Ground-state energy of soft matter in 4 dimensions with the flat-topped repulsion exp(−(r/1.35)⁴)

Identical classical particles lie in 4 dimensions at mean density 1, with the pair energy v(r) = exp(−(r/1.35)⁴). They may coincide. Bound e₀, the infimum of the energy per particle e over all periodic configurations, with any cell and any number of particles in it.

Bounds are rounded outwards (lower ones down, upper ones up). Unless stated otherwise, gaps come from the printed bounds, and shares of the gap are rounded so that they add up.

Poisson summation gives, for any smooth and rapidly falling radial h,
e = [ĥ(0) − h(0)]/2 + ½ Σ n (v − h)(r) + ½ Σ m ĥ(k),
where n is the mean number of partners at distance r, m ≥ 0 is the Bragg intensity at |k| > 0 (1 for each reciprocal vector of a lattice), and transforms use exp(−2πik·x). The first term is Cohn and Kumar's bound if h ≤ v and ĥ ≥ 0. Numerically v̂(0) = 16.39, and v̂ dips to −0.33 at k = 0.71, so h = v isn't allowed. The D₄ crystal has its first Bragg shell at 1.189, and putting that at the dip would take (1.189/0.71)⁴ = 7.9 particles per site.

The best trial crystal from a wider scan, and four of its rivals, with each pair on a site costing v(0) = 1. Both v and e use the unrounded r, and e covers all shells, with the tail bounded.
crystal | per site | first three r (n) on other sites | v(r) | e, at most
D₄ | 7 | 1.934 (168), 2.736 (168), 3.35 (672) | 0.0148, 4.8×10⁻⁸, <10⁻¹² | 4.241
D₄ | 8 | 2 (192), 2.828 (192), 3.464 (768) | 0.00809, 4.3×10⁻⁹, <10⁻¹² | 4.277
D₄ | 6 | 1.861 (144), 2.632 (144), 3.224 (576) | 0.0270, 5.30×10⁻⁷, <10⁻¹² | 4.443
D₄ | 9 | 2.06 (216), 2.913 (216), 3.568 (864) | 0.00443, 3.9×10⁻¹⁰, <10⁻¹² | 4.479
A₄ | 8 | 1.945 (160), 2.751 (240), 3.369 (480) | 0.0135, 3.3×10⁻⁸, <10⁻¹² | 4.577
Thick alternating slabs of two crystals do better: D₄ with 8 per site (volume 0.94 per particle, e ≤ 4.537) and D₄ with 7 per site (volume 1.01 per particle, e ≤ 4.190). The lever rule gives them 1/7 and 6/7 of the particles, so e₀ ≤ 4.240.

A certificate of degree 3. With x = 0.4πr² and y = πk²/0.4, the transform takes x, x², x³ times e⁻ˣ to 2 − y, 6 − 6y + y², 24 − 36y + 12y² − y³ times 0.4^(−2) e⁻ʸ. So
h = (0.999 + 0.105x + 0.199x² − 0.042x³) e⁻ˣ has
ĥ = 0.4^(−2) (1.395 + 0.213y − 0.305y² + 0.042y³) e⁻ʸ.
Interval arithmetic proves h ≤ v and ĥ ≥ 0. It's nearly tight at r = 0 (v = 1.000, h = 0.9990), r = 2.01 (v = 0.007342, h = 0.007270) and k = 0.75 (ĥ = 0.00035). With ĥ(0) = 8.7188 it gives e₀ ≥ 3.85.

Higher degrees, verified in the same way, with the best of five widths. Gaps are relative to the correlation energy, 3.955, by which the upper bound undercuts the 8.195 of uncorrelated particles. The shells (uncertified) are the first with a weight over 0.001 in the relaxed optimum, the cheapest n, m ≥ 0 that obey Poisson's formula to that degree. No configuration need have them.
degree | x/πr² | r (n) | k (m) | lower bound | gap | seconds (for that width)
3 | 0.4 | 0 (6.09), 2.007 (219) | 0.754 (30.7) | 3.875 | 9.2% | 0.04
7 | 0.4 | 0 (6.18), 1.976 (194), 3.187 (759) | 0.737 (27), 1.187 (103) | 4.074 | 4.2% | 0.05
15 | 0.4 | 0 (6.18), 1.971 (190), 3.1 (557) | 0.735 (26.5), 1.157 (77.4) | 4.101 | 3.5% | 0.08
27 | 0.4 | 0 (6.18), 1.97 (190), 3.094 (544) | 0.735 (26.4), 1.155 (75.8) | 4.103 | 3.5% | 0.1
41 | 0.8 | 0 (6.18), 1.971 (190), 3.094 (544) | 0.736 (26.4), 1.155 (75.7) | 4.103 | 3.5% | 0.3
So 4.103 ≤ e₀ ≤ 4.240.

The gap, from unrounded values, shell by shell in the best trial state (within a slab, m is multiplied by its density):
crystal, per site | shell | n or m | share of gap
D₄, 8 | r = 0 | 7 | under 0.1%
D₄, 8 | r = 1.969 | 192 | under 0.1%
D₄, 8 | k = 0.718 | 25.5 | 1.8%
D₄, 8 | k = 1.016 | 25.5 | 5.9%
D₄, 7 | r = 0 | 6 | under 0.1%
D₄, 7 | r = 1.939 | 168 | 8.9%
D₄, 7 | k = 0.729 | 23.8 | 1.1%
D₄, 7 | k = 1.031 | 23.8 | 24.3%
The density difference between the slabs, which is intensity near k = 0, supplies 2.1%. Farther shells supply 55.9%.

The last h also proves e₀ ≥ 4.603ρ − 0.5 at every density ρ. If no two particles are closer than r₀, h ≤ v is only needed beyond it, and degree 41 gives e ≥ 4.132 for r₀ = 0.1, e ≥ 4.238 for r₀ = 0.2 and e ≥ 4.452 for r₀ = 0.3. So no configuration that keeps all particles 0.3 apart can reach e₀.